Metropolis dynamics of the Lifson–Roig helix–coil model

Each residue of an infinite chain is coil (c) or helical (h). A configuration's weight has a factor 2 for each h between two h's and 1/10 for each h that is next to a c. Each site flips at the rate min(1, new weight/old weight). Bound the generator's gap Δ in equilibrium.

All bounds are rounded outwards (lower ones down, upper ones up), and net rates are rounded down. The percentage width comes from the printed bounds.

Minus the generator is H = Σhᵢ, where hᵢ flips site i (the dot), and is a projector times the sum g of its two rates:
context | c → h | h → c | g
cc·cc cc·ch cc·hc ch·cc ch·ch hc·cc hc·ch hc·hc | 1/10 | 1 | 11/10
cc·hh ch·hc hc·hh hh·cc hh·ch | 1 | 1/2 | 3/2
ch·hh hh·hc | 1 | 1/40 | 41/40
hh·hh | 1 | 1/800 | 801/800

Path coupling gives Δ ≥ κ if a one-site difference between two copies always heals faster, by κ, than it spreads. It spreads to a neighbour at the difference of that neighbour's two flip rates. The worst contexts, one for each net rate:
context | healing rate | spreading rates at offsets −2,−1,1,2 | net
ccch·hccc | 3/2 | 9/10, 1/2, 1/2, 9/10 | −13/10
ccch·hhhc | 41/40 | 9/10, 1/2, 399/800, 19/40 | −1.35
cchh·hhhc | 801/800 | 1/2, 39/40, 399/800, 19/40 | −579/400
ccch·hhcc | 41/40 | 9/10, 1/2, 39/40, 1/2 | −37/20
cchh·hhcc | 801/800 | 1/2, 39/40, 39/40, 1/2 | −1.95
So it fails.

On 2 free sites (in parentheses) between fixed ones, the slowest blocks of H are
cc(cc,ch,hc,hh)hc (and 3 more with this spectrum): [[2,−1,−1,0], [−10,20,0,−10], [−10,0,20,−10], [0,−5,−5,10]]/10, characteristic polynomial x(x − 2)(5x² − 16x + 7), eigenvalues 0, (8 − √29)/5, 2, (8 + √29)/5
ch(cc,ch,hc,hh)hc: [[8,−4,−4,0], [−40,80,0,−40], [−40,0,80,−40], [0,−1,−1,2]]/40, characteristic polynomial x(x − 2)(100x² − 225x + 26), eigenvalues 0, (45 − √1609)/40, 2, (45 + √1609)/40
ch(cc,ch,hc,hh)hh (and 1 more with this spectrum): [[880,−800,−80,0], [−400,1200,0,−800], [−800,0,1600,−800], [0,−20,−1,21]]/800, eigenvalues 0, 0.539, 1.85, 2.23
hh(cc,ch,hc,hh)hh: [[1600,−800,−800,0], [−400,1200,0,−800], [−400,0,1200,−800], [0,−1,−1,2]]/800, characteristic polynomial x(2x − 3)(800x² − 2802x + 1605), eigenvalues 0, 0.721, 3/2, 2.78

On 3 free sites, the slowest blocks of H are
cc(ccc,cch,chc,chh,hcc,hch,hhc,hhh)hc (and 3 more with this spectrum): [[12,−4,−4,0,−4,0,0,0], [−40,84,0,−40,0,−4,0,0], [−40,0,84,−40,0,0,−4,0], [0,−20,−20,80,0,0,0,−40], [−40,0,0,0,48,−4,−4,0], [0,−40,0,0,−40,120,0,−40], [0,0,−40,0,−40,0,120,−40], [0,0,0,−20,0,−1,−1,22]]/40, eigenvalues 0, 0.235, 1.18, 1.42, 2, …
ch(ccc,cch,chc,chh,hcc,hch,hhc,hhh)hc: [[240,−80,−80,0,−80,0,0,0], [−800,1680,0,−800,0,−80,0,0], [−800,0,2400,−800,0,0,−800,0], [0,−400,−400,1600,0,0,0,−800], [−800,0,0,0,1680,−80,−800,0], [0,−800,0,0,−800,2400,0,−800], [0,0,−400,0,−400,0,1600,−800], [0,0,0,−20,0,−1,−20,41]]/800, eigenvalues 0, 0.123, 1.16, (41 − √201)/20, 2.22, …

The transfer matrix on cc, ch, hc, hh is [[10,10,0,0], [0,0,1,1], [10,10,0,0], [0,0,1,20]]/10. From x(100x³ − 300x² + 190x + 19) = 0 its top eigenvalue is 2.005, with left vector (1, 1, 1.005, 19.16) and right (1, 1.005, 1, 19.16). Unrounded, these give P(ccc) = 0.00135, P(cch) = 0.00135, P(chc) = 0.000135, P(chh) = 0.00258, P(hcc) = 0.00135, P(hch) = 0.00136, P(hhc) = 0.00258, P(hhh) = 0.989, which add up to 1 before rounding.

Upper bounds. A test function Σₓe^(ikx)uₓ gives Δ ≤ f/S, its Dirichlet form over its variance, per site. Below, [w] is 1 where the string w occurs and 0 elsewhere. For u = [c] at k = 0, f sums probability × rate × |change|² over one direction of each move that contributes: c(h→c)c 0.000135 × 1 × 1; c(h→c)hc 6.72×10⁻⁶ × 1 × 1; c(h→c)hh 0.00258 × 1/2 × 1; ch(h→c)c 6.72×10⁻⁶ × 1 × 1; ch(h→c)hc 6.70×10⁻⁶ × 1/2 × 1; ch(h→c)hh 0.00257 × 1/40 × 1; hh(h→c)c 0.00258 × 1/2 × 1; hh(h→c)hc 0.00257 × 1/40 × 1; hh(h→c)hh 0.984 × 1/800 × 1. S is the Fourier sum of the covariances at all distances, and both come from unrounded values. The best few distinct bounds from each length of string, with k the best multiple of π/2 or π/3 for each u:
u | mean | covariance at distance 0, 1, … | k | S | f | Δ ≤
[c] | 0.00542 | 0.00539, 0.00267, 0.00145 | 0 | 0.0171 | 0.00409 | 0.240
[cc] | 0.00270 | 0.00270, 0.00134, 0.000665 | 0 | 0.008276 | 0.003128 | 0.378
[hh] | 0.992 | 0.00807, 0.00549, 0.00291 | 0 | 0.0317 | 0.00804 | 0.254
[ccc] | 0.00135 | 0.00135, 0.000670, 0.000333 | 0 | 0.004075 | 0.001896 | 0.466
[hhh] | 0.989 | 0.0106, 0.00803, 0.00546 | 0 | 0.0502 | 0.0142 | 0.283
[hhhh] | 0.987 | 0.0131, 0.0105, 0.00799, 0.00543 | 0 | 0.0736 | 0.0227 | 0.309
Optimizing u on 3, 4, 5, 7, 9 sites (4, 8, 16, 64, 256 parameters, 0.6 s) gives Δ ≤ 0.232, 0.223, 0.218, 0.211, 0.207 at k = 0.

Lower bounds. Let εₘ be the least nonzero level of m consecutive terms with the worst fixed boundary. Terms more than 2 apart commute, so their products are ≥ 0, and ‖h‖ ≤ 3/2. Squaring the block and adding its translates, as Knabe did, then gives Δ ≥ (mεₘ − 2² × 3/2)/(m − 2), which no length below makes positive. More flexibly, a semidefinite program makes Σᵢⱼhᵢhⱼ/(m − |i − j|) − γΣhᵢ/m + Y⊗1 − 1⊗Y ≥ 0 on the block, where Y acts on the excited states of m − 1 terms, within each class of strings that they connect. Over all translates Y cancels and only distant products are missing, so H² ≥ γH and Δ ≥ γ.
m | largest matrix | εₘ ≥ | that boundary | unknowns in Y | γ | seconds
3 | 8 | 0.1229 | ch…hc | 96 | fails (≈ −0.092) | 0.04
4 | 16 | 0.1087 | ch…hc | 448 | fails (≈ −0.074) | 0.1
5 | 32 | 0.1003 | cc…hc | 1920 | fails (≈ −0.017) | 2
6 | 64 | 0.0835 | cc…hc | 7936 | 0.0167 | 71
7 | 128 | 0.0762 | cc…hc | – | not run | 0.1
8 | 256 | 0.0610 | cc…cc | – | not run | 0.5

What mattered at m = 6. Each version of that inequality is limited by a worst block state (uncertified), whose products at distance 0, 1, … add up to about the best γ, in units of its energy. With Y = 0 it has 6, 18, 26, 26, 18, 6% of its energy on successive terms (averaged over degenerate states), whereas Y forces equal shares.
version | % of its energy in the leading contexts | products by distance | γ
Y = 0 | cc·hh: 23, hh·cc: 23, ch·hc: 13, cc·hc: 7, the rest: 34 | 1.358, −0.950, −0.680, 0.004, 0.017, 0.001 | none
no products beyond distance 2 | cc·hh: 24, hh·cc: 24, ch·hc: 12, cc·hc: 7, the rest: 33 | 1.352, −0.906, −0.533 | none
full | cc·hh: 27, hh·cc: 27, ch·hc: 9, cc·hc: 5, the rest: 32 | 1.3647, −0.9909, −0.4197, 0.0130, 0.0331, 0.0167 | 0.0167

So 0.0167 ≤ Δ ≤ 0.207, a width of 92% of the upper bound.